Is there a gap in a weighted Motzkin chain?

Each site of an infinite chain has the states |0⟩, |u⟩, |d⟩, and H = Σhᵢ, where hᵢ acts on 2 consecutive sites as P₁ + P₂ + P₃, with orthogonal projectors on
P₁: 2|0u⟩ − 3|u0⟩
P₂: 2|d0⟩ − 3|0d⟩
P₃: |00⟩ − 4|ud⟩
Bound Δ, the infimum of the positive spectrum over all finite defects and domain walls between zero-energy states.

All bounds are rounded outwards (lower ones down, upper ones up). The percentage width comes from the printed bounds, as does the percentage after “at least”, which is rounded down.

The moves conserve the count N(u) − N(d). Up to period 3, the repeating patterns on which no term acts are u and d.

Upper bounds. H maps a finite defect in such patterns only to other shapes and positions of it, and any positive level among these is at least Δ (z is the Bloch phase per step, tried at ±1). A search of hundreds of defects for low levels gave this example:
- …uuu 0 uuu… only hops, in steps of 1. On it 13H = 13 − 6z − 6z⁻¹. At z = 1 this is 1/13.

On 3 sites, h₁+h₂ splits the strings on which it acts into connected classes:
000 0ud u0d ud0: [[26,−52,0,−52], [−52,276,−102,0], [0,−102,306,−102], [−52,0,−102,276]]/221, eigenvalues 0, 166/221, 276/221, 2
00u 0u0 u00 uud udu (and 1 more with this spectrum): [[81,−102,0,0,−52], [−102,221,−102,0,0], [0,−102,166,−52,0], [0,0,−52,208,0], [−52,0,0,0,208]]/221, eigenvalues 0, 0.481, 0.948, 1.05, 1.52
0uu u0u uu0 (and 1 more with this spectrum): [[4,−6,0], [−6,13,−6], [0,−6,9]]/13, eigenvalues 0, 7/13, 19/13
0du d0u du0: [[9,−6,0], [−6,8,−6], [0,−6,9]]/13, eigenvalues 0, 9/13, 17/13

A short certificate, checked exactly, is M = 0.25{h₁,h₂} + 0.5{h₂,h₃} + 0.25{h₃,h₄} + 0.5{h₁,h₃} + 0.5{h₂,h₄} + {h₁,h₄} + ΣᵢΣ_P aᵢ(P) Pᵢ ≥ 0, where h = ΣP:
projector | a₁, a₂, a₃, a₄ | 1 − Σa
P₁ | 0.13, 0.36, 0.36, 0.12 | 0.03
P₂ | 0.12, 0.36, 0.36, 0.13 | 0.03
P₃ | 0.15, 0.34, 0.34, 0.14 | 0.03
The anticommutators have total weight 1 at each distance up to 3, as in H², and farther terms commute and have products ≥ 0. So the translates of M add up to at most H² − 0.03H, and Δ ≥ 0.03.

Lower bounds. Let εₘ be the least nonzero level of m consecutive terms with open ends. Terms more than 1 apart commute, so their products are ≥ 0, and ‖h‖ ≤ 1. Squaring the block and adding its translates, as Knabe did, then gives Δ ≥ (mεₘ − 1)/(m − 1), which no length below makes positive. Gosset and Mozgunov's weights j(m + 1 − j) on the terms give (28/27)(ε₆ − 3/28) at m = 6. More flexibly, a semidefinite program makes Σᵢⱼhᵢhⱼ/(m − |i − j|) − γΣhᵢ/m + Y⊗1 − 1⊗Y ≥ 0 on the block, where Y acts on the excited states of m − 1 terms, within each class of strings that they connect. Over all translates Y cancels and only distant products are missing, so H² ≥ γH and Δ ≥ γ.
m | largest matrix | εₘ ≥ | in the class of | Gosset–Mozgunov | unknowns in Y | γ | seconds
2 | 5 | 0.4812 | 00u | none | 3 | fails (≈ −0.037) | 0.02
3 | 12 | 0.2962 | 000u | none | 35 | 0.0302 | 0.07
4 | 30 | 0.2107 | 0000u | 0.0127 | 300 | 0.0516 | 0.2
5 | 76 | 0.1648 | 00000u | 0.024 | 2394 | 0.0592 | 5
6 | 196 | 0.1375 | 000000u | 0.0314 | – | not run | 0.4

What mattered at m = 4. Each version of that inequality is limited by a worst block state (uncertified), whose products at distance 0, 1, … add up to about the best γ, in units of its energy. With Y = 0 it has 14, 36, 36, 14% of its energy on successive terms (averaged over degenerate states), whereas Y forces equal shares.
version | % of its energy in the leading parts of h | products by distance | γ
Y = 0 | P₁: 46, P₂: 46, P₃: 8 | 1.000, −1.057, 0.009, 0.001 | none
no products beyond distance 1 | P₁: 47, P₂: 47, P₃: 6 | 1.0000, −0.9670 | 0.0329
full | P₁: 46, P₂: 46, P₃: 8 | 1.0000, −0.9534, 0.0049, 0.0001 | 0.0516

So 0.0592 ≤ Δ ≤ 1/13, a width of 23% of the upper bound. The level ε₆ exceeds Δ by at least 78%.